Two-electron density-matrix bounds for HSeF with Se–F at 3 Å, (10e, 7o)

The model geometry is Cs, with these bond lengths in Å: Se–F 1.77; Se–H 1.48. Angle: H–Se–F 95°. From there Se–F is set to 3 Å, the pieces moving rigidly. H is the Coulomb Hamiltonian of 10 electrons in the 7 natural orbitals of a ¹A′ CASSCF/cc-pVDZ solution, with 17 inner orbitals (13 a′, 4 a″) kept full. This finite model is defined by its integrals in double precision, and its lower bounds say nothing about the continuum.

Orbitals (Cs labels; main atomic weights):
1 (a″): π(Se–F); F 2p 66%, Se 4p 34%
2 (a′): Se 4s
3 (a″): π*(Se–F); Se 4p 65%, F 2p 35%
4 (a′): σ(Se–H); Se 4p 56%, H 1s 42%
5 (a′): σ(Se–F); F 2p 54%, Se 4p 45%
6 (a′): σ*(Se–F); Se 4p 54%, F 2p 45%
7 (a′): σ*(Se–H); H 1s 49%, Se 4p 41%

The determinant Φ with occupations |2222200⟩ lies at −2499.5743 hartree. E is H's lowest singlet eigenvalue, in millihartree (mEh) from there, and −E will be called the correlation energy. How closely does each positivity condition bound E, and what does it forbid?

Energy bounds are rounded outwards (lower ones down, upper ones up). The gaps and percentages that follow come from the printed numbers, and are rounded down where marked ≥.

⟨H⟩ is linear in the one- and two-electron density matrices (the moments), so its minimum under conditions that every state obeys is a lower bound, here certified in interval arithmetic. The minimizing moments are called the optimum. With annihilators a, occupations n = a†a and their total N, ⟨B†B⟩ ≥ 0 for any linear combination B of monomials aa (D), a†a† (Q) or a†a (G). For aaa (T1) or a†aa (T2), the three-electron terms cancel in ⟨B†B + BB†⟩ ≥ 0. The moments are spin-invariant, and obey the sum rules ⟨X(N − 10)⟩ = ⟨XS_z⟩ = 0 for X = 1 or a†a. So the 10 electrons form 15 singlet and 30 triplet pairs, and the 4 holes 3 and 3. The 365 distinct moments fill blocks of these sizes.
operators | A′ | A″
D, Q, spin 0 | 18 | 10
D, Q, spin 1 | 11 | 10
G, spin 0 | 29 | 20
G, spin 1 | 29 | 20
T1, spin 1/2 | 60 | 52
T1, spin 3/2 | 15 | 20
T2, spin 1/2 | 185 | 158
T2, spin 3/2 | 75 | 72

H couples Φ by V = 246 mEh to a function with occupations |2222020⟩ that lies Δ = 167 above it, so those two alone reach about Δ/2 − √(V² + Δ²/4) = −176. Full CI (106 ¹A′ functions) gives a state Ψ with the leading weights |2222200⟩ 0.650, |2222020⟩ 0.331, |2220202⟩ 0.0098, |2220022⟩ 0.0050, |2122111⟩ 0.0013, |2202220⟩ 0.0011 and occupations 1.999, 1.998, 1.997, 1.970, 1.326, 0.677, 0.033. Ψ proves E ≤ −196.5705 and is numerically exact, so a lower bound's gap to that is its own slack. Among cheaper upper bounds, CISD (38 functions) gives −188.9 and CISDT (78 functions) gives −189.0.

In the ladder, Pauli caps each spin orbital at one electron. An eigenvalue is the least value of a condition's mean square over B with coefficients of norm 1, and the last column has those below −10⁻⁵ of the next two conditions, at each optimum.
conditions | E ≥ | gap | gap over −E | seconds | eigenvalues
D | −9618 | 9421.4295 | 4793% | 0.04 | Q −4.0, G −20
D+Pauli | −6411 | 6214.4295 | 3161% | 0.04 | Q −1.0, G −6.6
DQ | −282.5 | 85.9295 | 44% | 0.05 | G −0.40, T1 −0.23
DG | −284.8 | 88.2295 | 45% | 0.07 | Q −0.34, T1 −0.32
DQG | −198.344 | 1.7735 | 0.90% | 0.1 | T1 −0.0042, T2 −0.0080
DQG+T1 | −197.579 | 1.0085 | 0.51% | 0.2 | T2 −0.0026
DQG+T2 | −196.5784 | 0.0079 | 0.0040% | 1.4 | –
DQG+T1+T2 | −196.5784 | 0.0079 | 0.0040% | 1.5 | –

D alone lets orbital 2 [Se 4s] hold 3.94 electrons, and Pauli closes 34% of the D gap.

The D+Pauli optimum violates Q, for example on orbital 2 [Se 4s]. For B = a†₂↑a†₂↓, B†B = (1−n₂↑)(1−n₂↓) = 1 − n₂↑ − n₂↓ + n₂↑n₂↓ has the mean 0.001 in Ψ, but −0.725 in that optimum. In all, Q closes 99% of the D+Pauli gap. Imposing this inequality alone gives E ≥ −6372, or 0.6% of the gain from Q.

The DQ optimum violates G, for example on orbitals 6 [σ*(Se–F)] and 7 [σ*(Se–H)]. For B = a†₆↑a₇↓, B†B = (1−n₆↑)n₇↓ = n₇↓ − n₆↑n₇↓ has the mean 0.010 in Ψ, but −0.049 in that optimum. In all, G closes 98% of the DQ gap. Imposing this inequality alone gains next to nothing. All of G on these 2 orbitals gains next to nothing.

The DG optimum violates Q, for example on orbitals 1 [π(Se–F)] and 3 [π*(Se–F)]. Take B₁ = a†₁↑a†₁↓ and B₂ = a†₃↑a†₃↓.
rounded mean of | Ψ | DG
B₁†B₁ = (1−n₁↑)(1−n₁↓) = 1 − n₁↑ − n₁↓ + n₁↑n₁↓ | 0.000 | 0.126
B₂†B₂ = (1−n₃↑)(1−n₃↓) = 1 − n₃↑ − n₃↓ + n₃↑n₃↓ | 0.001 | 0.118
B₁†B₂ = a₁↓a₁↑a†₃↑a†₃↓ = a†₃↑a†₃↓a₁↓a₁↑ | 0.000 | −0.276
In the last column the cross term's size exceeds the Cauchy–Schwarz limit √(0.126×0.118) = 0.122. For B = B₁ + B₂, ⟨B†B⟩ = 0.126 + 0.118 − 2×0.276 = −0.308, against 0.001 in Ψ. In all, Q closes 98% of the DG gap. Imposing this 2×2 block alone gives E ≥ −283.1, or 2.0% of the gain from Q. All of Q on these 2 orbitals gives E ≥ −254.9, or 35% of that gain.

The DQG optimum violates T1, for example on orbitals 2 [Se 4s], 4 [σ(Se–H)], 5 [σ(Se–F)], 6 [σ*(Se–F)] and 7 [σ*(Se–H)]. Take B₁ = a₅↓a₄↑a₂↑, B₂ = a₇↓a₇↑a₅↑ and B₃ = a₇↓a₆↑a₄↑, with {B₁†, B₂} = 0 (braces are anticommutators).
rounded mean of | Ψ | DQG
{B₁†, B₁} = n₂↑n₄↑n₅↓ + (1−n₂↑)(1−n₄↑)(1−n₅↓) = 1 − n₂↑ − n₄↑ − n₅↓ + n₂↑n₄↑ + n₂↑n₅↓ + n₄↑n₅↓ | 0.6526 | 0.6563
{B₂†, B₂} = n₅↑n₇↑n₇↓ + (1−n₅↑)(1−n₇↑)(1−n₇↓) | 0.3411 | 0.3387
{B₃†, B₃} = n₄↑n₆↑n₇↓ + (1−n₄↑)(1−n₆↑)(1−n₇↓) | 0.0010 | 0.0005
{B₁†, B₃} = −[n₄↑ + (1−n₄↑)]a†₂↑a†₅↓a₇↓a₆↑ = −a†₂↑a†₅↓a₇↓a₆↑ | 0.0171 | 0.0214
{B₂†, B₃} = [n₇↓ + (1−n₇↓)]a†₅↑a†₇↑a₆↑a₄↑ = a†₅↑a†₇↑a₆↑a₄↑ | −0.0070 | −0.0158
For B = B₁ − B₂ − 18B₃, the last column gives ⟨B†B + BB†⟩ = 0.6563 + 0.3387 + 324×0.0005 − 36×0.0214 − 36×0.0158 = −0.1822, against 0.4501 in Ψ. In all, T1 closes 43% of the DQG gap. Imposing this 3×3 block alone gives E ≥ −198.292, or 6.8% of the gain from T1. All of T1 on these 5 orbitals gives E ≥ −197.966, or 49% of that gain.

The DQG optimum violates T2, for example on orbitals 4 [σ(Se–H)], 6 [σ*(Se–F)] and 7 [σ*(Se–H)]. Take B₁ = a†₆↓a₇↑a₄↑ and B₂ = a†₄↓a₆↑a₄↑.
rounded mean of | Ψ | DQG
{B₁†, B₁} = n₄↑(1−n₆↓)n₇↑ + (1−n₄↑)n₆↓(1−n₇↑) = n₆↓ − n₄↑n₆↓ + n₄↑n₇↑ − n₆↓n₇↑ | 0.0005 | 0.0001
{B₂†, B₂} = n₄↑(1−n₄↓)n₆↑ + (1−n₄↑)n₄↓(1−n₆↑) | 0.0002 | −0.0002
{B₁†, B₂} = [n₄↑ + (1−n₄↑)]a†₄↓a†₇↑a₆↓a₆↑ = a†₄↓a†₇↑a₆↓a₆↑ | 0.0000 | 0.0010
The last column's −0.0002 for B₂ is already impossible, and the cross term makes it worse. For B = B₁ − B₂, ⟨B†B + BB†⟩ = 0.0001 − 0.0002 − 2×0.0010 = −0.0021, against 0.0007 in Ψ. In all, T2 closes 99.6% of the DQG gap. Imposing this 2×2 block alone gives E ≥ −198.340, or 0.2% of the gain from T2. All of T2 on these 3 orbitals gives E ≥ −198.311, or 1.9% of that gain.

The DQG+T1 optimum violates T2, for example on orbitals 6 [σ*(Se–F)] and 7 [σ*(Se–H)]. For B = a†₇↓a₇↑a₆↑, {B†, B} = n₆↑n₇↑(1−n₇↓) + (1−n₆↑)(1−n₇↑)n₇↓ = n₇↓ + n₆↑n₇↑ − n₆↑n₇↓ − n₇↑n₇↓ has the mean 0.0002 in Ψ, but −0.0005 in that optimum. In all, T2 closes 99.2% of the DQG+T1 gap. Imposing this inequality alone gives E ≥ −197.530, or 4.9% of the gain from T2. All of T2 on these 2 orbitals gives E ≥ −197.529, or 5.0% of that gain.

The optima's moments, here and above, are uncertified. In this selection, n with no arrow counts both spins.
rounded mean of | Ψ | DQG+T1+T2 | DQG+T1 | DQG | DQ
n₁ | 1.999 | 1.999 | 1.996 | 1.998 | 1.625
n₂ | 1.998 | 1.998 | 1.997 | 1.995 | 1.994
n₃ | 1.997 | 1.997 | 1.993 | 1.995 | 1.648
n₄ | 1.970 | 1.970 | 1.969 | 1.968 | 1.743
n₅ | 1.326 | 1.326 | 1.334 | 1.334 | 1.546
n₆ | 0.677 | 0.677 | 0.677 | 0.676 | 1.185
n₇ | 0.033 | 0.033 | 0.034 | 0.034 | 0.259
a†₆↑a†₆↓a₅↓a₅↑ | −0.471 | −0.471 | −0.467 | −0.467 | −0.189
a†₇↑a†₇↓a₄↓a₄↑ | −0.121 | −0.121 | −0.120 | −0.121 | −0.132
a†₆↑a†₆↓a₃↓a₃↑ | −0.027 | −0.028 | −0.036 | −0.033 | −0.170

So −196.5784 ≤ E ≤ −196.5705. CISD provably holds at least 188.9/198.344 ≥ 95.2% of the correlation energy by DQG, and 188.9/196.5784 ≥ 96.0% by DQG+T1+T2.